28 free fermions in a polyomino of 13 squares

A B C · ·
· D E F ·
G H I J K
L M · · ·

A to M are unit squares. Spinless fermions fill the lowest 28 levels λₙ of the continuum −∇² in their union, which has hard walls. Bound each level and the total energy. Which particle numbers close a shell?

Bounds, including those on the gaps between levels, are rounded outwards (lower ones down, upper ones up). Gaps and percentages come from the printed bounds.

With area 13, the Li–Yau bound on the sum is 2π×28²/13 ≥ 378.9. Cutting the region into rectangles, and freeing each side that isn't entirely wall, lowers every level. A rectangle's levels are π² times the sum of (half-waves/length)² along x and y:

piece | size | hard on | levels/π²
A | 1×1 | left, bottom, top | (1/2)² + 1 = 5/4; too high: (3/2)² + 1 = 13/4
BCDEHI | 2×3 | top | 0 + (1/6)² = 1/36; 0 + (1/2)² = 1/4; (1/2)² + (1/6)² = 5/18; (1/2)² + (1/2)² = 1/2; 0 + (5/6)² = 25/36; (1/2)² + (5/6)² = 17/18; 1 + (1/6)² = 37/36; 1 + (1/2)² = 5/4; 0 + (7/6)² = 49/36; (1/2)² + (7/6)² = 29/18; 1 + (5/6)² = 61/36; 0 + (3/2)² = 9/4; (3/2)² + (1/6)² = 41/18; 1 + (7/6)² = 85/36; (1/2)² + (3/2)² = 5/2; (3/2)² + (1/2)² = 5/2; too high: (3/2)² + (5/6)² = 53/18
F | 1×1 | right, top | (1/2)² + (1/2)² = 1/2; (1/2)² + (3/2)² = 5/2; (3/2)² + (1/2)² = 5/2; too high: (3/2)² + (3/2)² = 9/2
G | 1×1 | left, top | (1/2)² + (1/2)² = 1/2; (1/2)² + (3/2)² = 5/2; (3/2)² + (1/2)² = 5/2; too high: (3/2)² + (3/2)² = 9/2
JK | 2×1 | right, bottom | (1/4)² + (1/2)² = 5/16; (3/4)² + (1/2)² = 13/16; (5/4)² + (1/2)² = 29/16; (1/4)² + (3/2)² = 37/16; too high: (3/4)² + (3/2)² = 45/16
LM | 2×1 | left, right, bottom | (1/2)² + (1/2)² = 1/2; 1 + (1/2)² = 5/4; (1/2)² + (3/2)² = 5/2; (3/2)² + (1/2)² = 5/2; too high: 1 + (3/2)² = 13/4

Hard partitions raise every level:

piece | size | levels/π²
ABC | 3×1 | (1/3)² + 1 = 10/9; (2/3)² + 1 = 13/9; 1 + 1 = 2; (4/3)² + 1 = 25/9; (5/3)² + 1 = 34/9; (1/3)² + 2² = 37/9; too high: (2/3)² + 2² = 40/9
DEFHIJ | 3×2 | (1/3)² + (1/2)² = 13/36; (2/3)² + (1/2)² = 25/36; (1/3)² + 1 = 10/9; 1 + (1/2)² = 5/4; (2/3)² + 1 = 13/9; 1 + 1 = 2; (4/3)² + (1/2)² = 73/36; (1/3)² + (3/2)² = 85/36; (2/3)² + (3/2)² = 97/36; (4/3)² + 1 = 25/9; (5/3)² + (1/2)² = 109/36; 1 + (3/2)² = 13/4; (5/3)² + 1 = 34/9; (4/3)² + (3/2)² = 145/36; (1/3)² + 2² = 37/9; 2² + (1/2)² = 17/4; too high: (2/3)² + 2² = 40/9
G, K | 1×1 | 1 + 1 = 2; too high: 1 + 2² = 5
LM | 2×1 | (1/2)² + 1 = 5/4; 1 + 1 = 2; (3/2)² + 1 = 13/4; (1/2)² + 2² = 17/4; too high: 1 + 2² = 5

Crouzeix–Raviart levels μₙ on triangles of diameter at most h give 1/λₙ ≤ 1/μₙ + (0.1893h)² (Liu). This proves λ₃₁ ≥ 39.1, which lets the Lehmann–Goerisch method turn 30 piecewise polynomial Ritz functions into lower bounds. Level by level, there are four lower bounds and two upper ones:

n | ≥ cut | ≥ enclosing 5×4 box | ≥ Liu | ≥ Lehmann | ≤ Ritz | ≤ partitioned
1 | 0.27 | 1.01 | 2.49 | 2.5077 | 2.5079 | 3.57
2 | 2.46 | 2.19 | 4.40 | 4.4279 | 4.4280 | 6.86
3 | 2.74 | 2.86 | 5.23 | 5.2621 | 5.2622 | 10.97
4 | 3.08 | 4.04 | 7.10 | 7.1399 | 7.1400 | 10.97
5 | 4.93 | 4.16 | 9.18 | 9.2673 | 9.2675 | 12.34
6 | 4.93 | 5.94 | 10.88 | 10.9653 | 10.9654 | 12.34
7 | 4.93 | 6.02 | 11.35 | 11.4350 | 11.4351 | 14.26
8 | 4.93 | 6.93 | 11.92 | 12.0079 | 12.0080 | 14.26
9 | 6.85 | 7.13 | 12.24 | 12.3157 | 12.3158 | 19.74
10 | 8.01 | 8.78 | 14.15 | 14.2475 | 14.2476 | 19.74
11 | 9.32 | 9.10 | 15.49 | 15.5938 | 15.5939 | 19.74
12 | 10.14 | 10.26 | 16.62 | 16.7333 | 16.7334 | 19.74
13 | 12.33 | 10.48 | 18.70 | 18.9083 | 18.9084 | 19.74
14 | 12.33 | 11.44 | 19.29 | 19.4895 | 19.4896 | 20.02
15 | 12.33 | 11.86 | 19.60 | 19.7392 | 19.7393 | 23.31
16 | 13.43 | 12.33 | 21.71 | 21.9449 | 21.9451 | 26.60
17 | 15.90 | 13.42 | 23.10 | 23.3707 | 23.3709 | 27.42
18 | 16.72 | 14.82 | 23.55 | 23.8212 | 23.8214 | 27.42
19 | 17.88 | 15.42 | 24.60 | 24.8878 | 24.8880 | 29.89
20 | 22.20 | 15.81 | 25.48 | 25.7673 | 25.7676 | 32.08
21 | 22.48 | 16.18 | 27.06 | 27.3851 | 27.3854 | 32.08
22 | 22.82 | 16.67 | 28.11 | 28.4742 | 28.4746 | 37.29
23 | 23.30 | 17.00 | 29.02 | 29.4120 | 29.4125 | 37.29
24 | 24.67 | 18.97 | 30.85 | 31.2369 | 31.2378 | 39.76
25 | 24.67 | 19.73 | 32.31 | 32.7365 | 32.7380 | 40.58
26 | 24.67 | 19.76 | 32.38 | 32.8187 | 32.8203 | 40.58
27 | 24.67 | 19.96 | 33.94 | 34.4604 | 34.4628 | 41.95
28 | 24.67 | 21.73 | 35.45 | 36.0294 | 36.0337 | 41.95

Below, bracketing sums the cut and partitioned columns, and the finer Liu row and the last row sum theirs. The other rows are separate runs. Rows with a polynomial degree use Lehmann–Goerisch and Ritz, on meshes that are plain or graded towards the re-entrant corners. Liu's totals are compared with the last upper bound.

method | size | total ≥ | total ≤ | gap/upper | time
bracketing | 6 and 5 pieces | 377 | 683 | 45% | –
Liu, h = 0.35 | 584 edges | 473.7 | – | 14% | 70 ms
Liu, h = 0.088 | 9824 edges | 546.2 | – | 1.1% | 1.2 s
degree 2 | 169 functions | no bound, as Ritz value 30 is 41.70 | 584.4 | – | 10 ms
degree 3 | 409 functions | 531 | 555 | 4.3% | 40 ms
degree 3, graded | 919 functions | 541 | 554 | 2.3% | 70 ms
degree 5, graded | 4101 functions | 552.385 | 552.401 | 0.0029% | 0.3 s

With λ₂₉ ≥ 37.5790, the lower bounds' mean spacing is 1.25. The widest proved gaps follow 15 particles (at least 2.20, or 1.8 spacings), twelve particles (at least 2.17, or 1.7 spacings) and four particles (at least 2.12, or 1.7 spacings). Even the narrowest, after 25 particles, is at least 0.080, so all 28 levels are simple.